Certified bond orders and charges of 1,4-dioxin in the Hubbard model

The molecule is C₄H₄O₂, with the SMILES C1=COC=CO1. Its six heavy atoms, numbered in that order, have one π orbital each, and the six bonds are 1–2–3–4–5–6 and 1–6. The Hamiltonian is H = −t Σ hᵢⱼ + Σ εᵢnᵢ + U Σ nᵢ↑nᵢ↓, where hᵢⱼ = Σσ (c†ᵢσ cⱼσ + h.c.) hops along a bond. Here t = 1 and U = 2, so energies are in units of t. The site energy εᵢ is −3 on oxygens 3 and 6, and 0 elsewhere.

Consider the lowest state of this finite lattice model with eight π electrons and total spin S = Sᶻ = 0, or the equal mixture if there are several. We bound its expectation values of nine local operators X, such as h₁₂, n₃, n₁↑n₁↓ and S₁·S₂. A bond's order is ⟨hᵢⱼ⟩/2.

Bounds are rounded outwards (lower ones down, upper ones up). Ratios and percentages come from the printed numbers.

The Hückel levels are −3.732, −3.449, −1, −0.268, 1 and 1.449, so eight free electrons close a shell below a gap of 1.268. Atom by atom, the frontier orbitals are (0.44, 0.44, −0.33, 0.44, 0.44, −0.33) at −0.268 and (0.50, −0.50, 0, 0.50, −0.50, 0) at 1. A numerical eigenvector of spin 0 over 225 determinants shows that the lowest singlet has ⟨H⟩ ≤ −11.5120, against −11.1031 for the best determinant found, a correlation energy of 0.4089. So that singlet's ⟨X⟩ lies between the least and greatest values over all moments that obey its ceiling on ⟨H⟩, make ⟨A†B⟩ a positive semidefinite matrix, and have ⟨A†Z⟩ = 0 for Z = Σnᵢ − 8 and the total Sᶻ and S⁺. They are also invariant under spin rotations and the four permutations of the atoms that preserve H. A and B run over 1, cᵢσ, nᵢ, nᵢ↑nᵢ↓, cᵢ↑cᵢ↓ and the spins Sᵢ and the families below, together with adjoints, spin-rotated images and i ↔ j.

level | added | moments | ⟨H⟩ ≥ | room under the ceiling | room/correlation energy | seconds for all X
1 | nᵢ↓cᵢ↑ on the 6 atoms | 56 | −11.6151 | 0.1031 | 25% | 0.8
2 | Sᶻᵢcⱼ↑ + S⁻ᵢcⱼ↓ on the 6 bonds | 98 | −11.5352 | 0.0232 | 5.7% | 1.3
3 | Sᶻᵢcₖ↑ + S⁻ᵢcₖ↓ on the 6 pairs i, k two bonds apart; c†c and cc on all 15 pairs (the D, Q and G conditions) | 229 | −11.5135 | 0.0015 | 0.37% | 3.9
4 | stationarity conditions, ⟨[H, A†B]⟩ = 0, true of any eigenstate, for A and B of the form cᵢ↑ or nᵢ↓cᵢ↑ | 231 | −11.5134 | 0.0014 | 0.34% | 3.5

Each end of each interval on ⟨X⟩ has its own verified certificate.

X | free electrons | level 1 | level 2 | level 3 | level 4 | symmetry-averaged trial state
h₁₂ | 1.908 | [1.33, 1.81] | [1.56, 1.77] | [1.6660, 1.7129] | [1.6847, 1.6948] | 1.6921
h₁₆ | 0.408 | [0.37, 0.66] | [0.413, 0.534] | [0.4451, 0.4735] | [0.4565, 0.4623] | 0.4580
h₁₂ − h₁₆ | 1.500 | [0.71, 1.40] | [1.04, 1.33] | [1.1986, 1.2616] | [1.2225, 1.2382] | 1.2341
n₁ | 1.046 | [1.036, 1.120] | [1.045, 1.080] | [1.0550, 1.0633] | [1.0585, 1.0596] | 1.0588
n₃ | 1.908 | [1.761, 1.927] | [1.841, 1.910] | [1.8735, 1.8899] | [1.8809, 1.8829] | 1.8824
n₁↑n₁↓ | 0.273 | [0.129, 0.225] | [0.157, 0.206] | [0.1765, 0.1887] | [0.1822, 0.1832] | 0.1827
n₃↑n₃↓ | 0.910 | [0.763, 0.927] | [0.844, 0.911] | [0.8756, 0.8915] | [0.8829, 0.8849] | 0.8844
S₁·S₂ | −0.341 | [−0.61, 0.61] | [−0.518, −0.443] | [−0.4864, −0.4684] | [−0.4783, −0.4759] | −0.4776
S₁·S₆ | −0.016 | [−0.32, 0.32] | [−0.035, −0.004] | [−0.0176, −0.0125] | [−0.0169, −0.0129] | −0.0142

Level 1 proves that bond 1–2 has a higher order than 1–6, that the interaction lowers ⟨n₁↑n₁↓⟩ and that atom 1 has a negative π charge. Level 2 proves that the interaction lowers ⟨S₁·S₂⟩. Subtracting level 4's intervals of h₁₂ and h₁₆ would give [1.2224, 1.2383], about the same as bounding the difference itself.

A worse trial state raises the ceiling. At level 3 the interval for h₁₆ then grows like this:

ceiling raised by | room | interval | width/√room
0 | 0.0015 | [0.4451, 0.4735] | 0.73
0.001 | 0.0025 | [0.4408, 0.4777] | 0.74
0.004 | 0.0055 | [0.4314, 0.4866] | 0.74
0.02 | 0.0215 | [0.4029, 0.5128] | 0.75

From the first row to the third, the width goes as the room to the power 0.51, near the ½ expected if the least energy at fixed ⟨X⟩ is quadratic in ⟨X⟩.